Staging in an intercalation compound, with V₂, V₃, V₄, V₅, W and μ

Each gallery of an infinite layered host is empty or full, n = 0 or 1, and full galleries must be at least 2 apart. The energy is the sum over i of w = V₂nᵢ₋₂nᵢ + V₃nᵢ₋₃nᵢ + V₄nᵢ₋₄nᵢ + V₅nᵢ₋₅nᵢ + Wnᵢ₋₄nᵢ₋₂nᵢ − μnᵢ. Bound the least energy per gallery, E₀, over all sequences, for (V₂, V₃, V₄, V₅, W, μ) = (1, 2, 1, −1, 1, 2), (2, 2, 1, 1, 1, 5) and (−1, −1, −1, 2, 2, 2).

A sequence is a walk v → v′ on 13 states, the last five symbols, and w(x) is the cost of appending x, with × if that is forbidden. For any function u, u(v′) − u(v) telescopes, so E₀ ≥ min [w + u(v′) − u(v)] over all steps. Any cycle's mean cost is an upper bound, and the best u reaches the minimum mean cycle.

For (1, 2, 1, −1, 1, 2), no step is cheaper than appending 1 to 10000, so E₀ ≥ −1 − 2 = −3. Howard's policy iteration chooses one step p from each state, at first the cheapest. It keeps the best cycle, reroutes the states that miss it, and solves u(v) = w − (cycle mean) + u(v′) along p. The next round takes the steps of least w + u(v′). The table gives each round's p, after rerouting, and its u.

v | w(0) | w(1) | p₁ | u₁ | p₂ | u₂ | p₃ | u₃
00000 | 0 | −2 | 1 | −6/5 | 1 | −6/5 | 1 | −6/5
00001 | 0 | × | 0 | 1/5 | 0 | 1/5 | 0 | 1/5
00010 | 0 | −1 | 1 | −2/5 | 1 | −2/5 | 1 | −2/5
00100 | 0 | 0 | 0 | 2/5 | 1 | −1/5 | 0 | −1
00101 | 0 | × | 0 | 0 | 0 | 0 | 0 | 0
01000 | 0 | −1 | 1 | −1/5 | 0 | −8/5 | 0 | −8/5
01001 | 0 | × | 0 | −4/5 | 0 | −4/5 | 0 | −4/5
01010 | 0 | 1 | 0 | −3/5 | 0 | −3/5 | 0 | −3/5
10000 | 0 | −3 | 1 | −11/5 | 1 | −11/5 | 1 | −11/5
10001 | 0 | × | 0 | 1/5 | 0 | 1/5 | 0 | 1/5
10010 | 0 | −2 | 1 | −7/5 | 1 | −7/5 | 1 | −7/5
10100 | 0 | −1 | 1 | −6/5 | 1 | −6/5 | 1 | −6/5
10101 | 0 | × | 0 | 0 | 0 | 0 | 0 | 0

Gaps are relative to the full range of the energy per gallery, from the minimum to the maximum mean cycle, 11/10.
Round 1: repeating (00101) gives E₀ ≤ −3/5. The worst step, 01000 → 10000, gives E₀ ≥ −11/5 + 1/5 = −2, a gap of 127%.
Round 2: repeating (00101) gives E₀ ≤ −3/5. The worst step, 00100 → 01000, gives E₀ ≥ −8/5 + 1/5 = −7/5, a gap of 73%.
Round 3: repeating (00101) gives E₀ ≤ −3/5. Take u = u₃. Then no excess Δ = w + u(v′) − u(v) + 3/5 is negative:

v | u | Δ(0) | Δ(1)
00000 | −6/5 | 3/5 | 0
00001 | 1/5 | 0 | ×
00010 | −2/5 | 0 | 0
00100 | −1 | 0 | 4/5
00101 | 0 | 0 | ×
01000 | −8/5 | 0 | 7/5
01001 | −4/5 | 0 | ×
01010 | −3/5 | 0 | 11/5
10000 | −11/5 | 8/5 | 0
10001 | 1/5 | 0 | ×
10010 | −7/5 | 1 | 0
10100 | −6/5 | 1/5 | 0
10101 | 0 | 0 | ×

Δ vanishes along 00001 → 00010 → 00100 → 01000 → 10000 → 00001, which repeats (00001), which is stage 5, so E₀ = (V₅ − μ)/5 = −3/5. The only other such cycle, (00101), shares no state with it, so there is no residual entropy. Now vary μ alone. As E₀ is concave, certificates at the crossings and limits (not shown) prove the whole table.

a ground state | E₀ | range
(0) | 0 | μ ≤ −1
(00001) | (−1 − μ)/5 | −1 ≤ μ ≤ 2
(00101) | (1 − 2μ)/5 | 2 ≤ μ ≤ 13
(01) | (3 − μ)/2 | μ ≥ 13

For (2, 2, 1, 1, 1, 5), no step is cheaper than appending 1 to 00000, so E₀ ≥ −5.

v | w(0) | w(1) | p₁ | u₁ | p₂ | u₂ | p₃ | u₃ | p₄ | u₄
00000 | 0 | −5 | 1 | −6 | 1 | −3 | 1 | −8/3 | 1 | −8/3
00001 | 0 | × | 0 | −3/2 | 0 | 1 | 0 | 7/6 | 0 | 7/6
00010 | 0 | −3 | 1 | −2 | 0 | 0 | 1 | 0 | 1 | 0
00100 | 0 | −3 | 1 | −3 | 0 | −1 | 0 | −1/2 | 0 | −1/2
00101 | 0 | × | 0 | 1/2 | 0 | 1 | 0 | 11/6 | 0 | 11/6
01000 | 0 | −4 | 1 | −5 | 1 | −2 | 1 | −5/3 | 1 | −5/3
01001 | 0 | × | 0 | −1/2 | 0 | 1 | 0 | 11/6 | 0 | 11/6
01010 | 0 | −1 | 1 | 0 | 0 | 0 | 0 | 2/3 | 0 | 2/3
10000 | 0 | −4 | 1 | −5 | 0 | −2 | 0 | −3/2 | 1 | −5/3
10001 | 0 | × | 0 | −3/2 | 0 | 1 | 0 | 7/6 | 0 | 7/6
10010 | 0 | −2 | 1 | −1 | 0 | 0 | 0 | 2/3 | 0 | 2/3
10100 | 0 | −2 | 1 | −2 | 0 | −1 | 0 | −1/2 | 0 | −1/2
10101 | 0 | × | 0 | 1/2 | 0 | 1 | 0 | 11/6 | 0 | 11/6

Gaps are relative to the full range, 7/6.
Round 1: repeating (10) gives E₀ ≤ −1/2. The worst step, 10100 → 01000, gives E₀ ≥ −5 + 2 = −3, a gap of 214%.
Round 2: repeating (0010) gives E₀ ≤ −1. The worst step, 00010 → 00101, gives E₀ ≥ −3 + 1 = −2, a gap of 86%.
Round 3: repeating (100010) gives E₀ ≤ −7/6. The worst step, 10000 → 00001, gives E₀ ≥ −4 + 7/6 + 3/2 = −4/3, a gap of 14%.
Round 4: repeating (100010) gives E₀ ≤ −7/6. Take u = u₄. Then no excess Δ = w + u(v′) − u(v) + 7/6 is negative:

v | u | Δ(0) | Δ(1)
00000 | −8/3 | 7/6 | 0
00001 | 7/6 | 0 | ×
00010 | 0 | 2/3 | 0
00100 | −1/2 | 0 | 1/2
00101 | 11/6 | 0 | ×
01000 | −5/3 | 7/6 | 0
01001 | 11/6 | 0 | ×
01010 | 2/3 | 0 | 4/3
10000 | −5/3 | 1/6 | 0
10001 | 7/6 | 0 | ×
10010 | 2/3 | 0 | 1/3
10100 | −1/2 | 0 | 3/2
10101 | 11/6 | 0 | ×

Δ vanishes along 00101 → 01010 → 10100 → 01000 → 10001 → 00010 → 00101, which repeats (000101), with spacings 4 and 2, so E₀ = (V₂ + V₄ − 2μ)/6 = −7/6. No other cycle ties. A cheapest fault, …(000101) 0001000101 (000101)…, pays 2/3 on 00010 → 00100. Now vary μ alone.

a ground state | E₀ | range
(0) | 0 | μ ≤ 0
(000001) | −μ/6 | 0 ≤ μ ≤ 3
(000101) | (3 − 2μ)/6 | 3 ≤ μ ≤ 9
(01) | (4 − μ)/2 | μ ≥ 9

For (−1, −1, −1, 2, 2, 2), no step is cheaper than appending 1 to 00010, so E₀ ≥ −1 − 2 = −3.

v | w(0) | w(1) | p₁ | u₁ | p₂ | u₂ | p₃ | u₃
00000 | 0 | −2 | 1 | −1 | 1 | −1 | 1 | −1
00001 | 0 | × | 0 | 0 | 0 | 0 | 0 | 0
00010 | 0 | −3 | 1 | −1 | 1 | −1 | 1 | −1
00100 | 0 | −3 | 1 | 0 | 0 | −1 | 0 | −1
00101 | 0 | × | 0 | 1 | 0 | 1 | 0 | 1
01000 | 0 | −3 | 1 | −2 | 1 | −2 | 1 | −2
01001 | 0 | × | 0 | 2 | 0 | 2 | 0 | 1
01010 | 0 | −2 | 1 | 0 | 1 | 0 | 1 | 0
10000 | 0 | 0 | 0 | 0 | 0 | 0 | 0 | 0
10001 | 0 | × | 0 | 0 | 0 | 0 | 0 | 0
10010 | 0 | −1 | 1 | 1 | 1 | 1 | 0 | 0
10100 | 0 | −1 | 1 | 2 | 0 | −1 | 0 | −1
10101 | 0 | × | 0 | 1 | 0 | 1 | 0 | 1

Gaps are relative to the full range, 1.
Round 1: repeating (10) gives E₀ ≤ −1. The worst step, 10100 → 01000, gives E₀ ≥ −2 − 2 = −4, a gap of 300%.
Round 2: repeating (10) gives E₀ ≤ −1. The worst step, 10010 → 00100, gives E₀ ≥ −1 − 1 = −2, a gap of 100%.
Round 3: repeating (10) gives E₀ ≤ −1. Take u = u₃. Then no excess Δ = w + u(v′) − u(v) + 1 is negative:

v | u | Δ(0) | Δ(1)
00000 | −1 | 1 | 0
00001 | 0 | 0 | ×
00010 | −1 | 1 | 0
00100 | −1 | 0 | 0
00101 | 1 | 0 | ×
01000 | −2 | 3 | 0
01001 | 1 | 0 | ×
01010 | 0 | 0 | 0
10000 | 0 | 0 | 1
10001 | 0 | 0 | ×
10010 | 0 | 0 | 1
10100 | −1 | 0 | 2
10101 | 1 | 0 | ×

Δ vanishes along 10101 → 01010 → 10101, which repeats (01), which is stage 2, so E₀ = (V₂ + V₄ + W − μ)/2 = −1. Other cycles, such as (001) and (000101), have no excess either. In all, 11 steps on 10 states lie on such cycles. The largest eigenvalue of their adjacency matrix is the root 1.2106 of x⁶ − x⁴ − 1, whose logarithm, 0.191, is the residual entropy per gallery. Now vary μ alone.

a ground state | E₀ | range
(0) | 0 | μ ≤ −1
(001) | (−1 − μ)/3 | −1 ≤ μ ≤ 2
(01) | −μ/2 | μ ≥ 2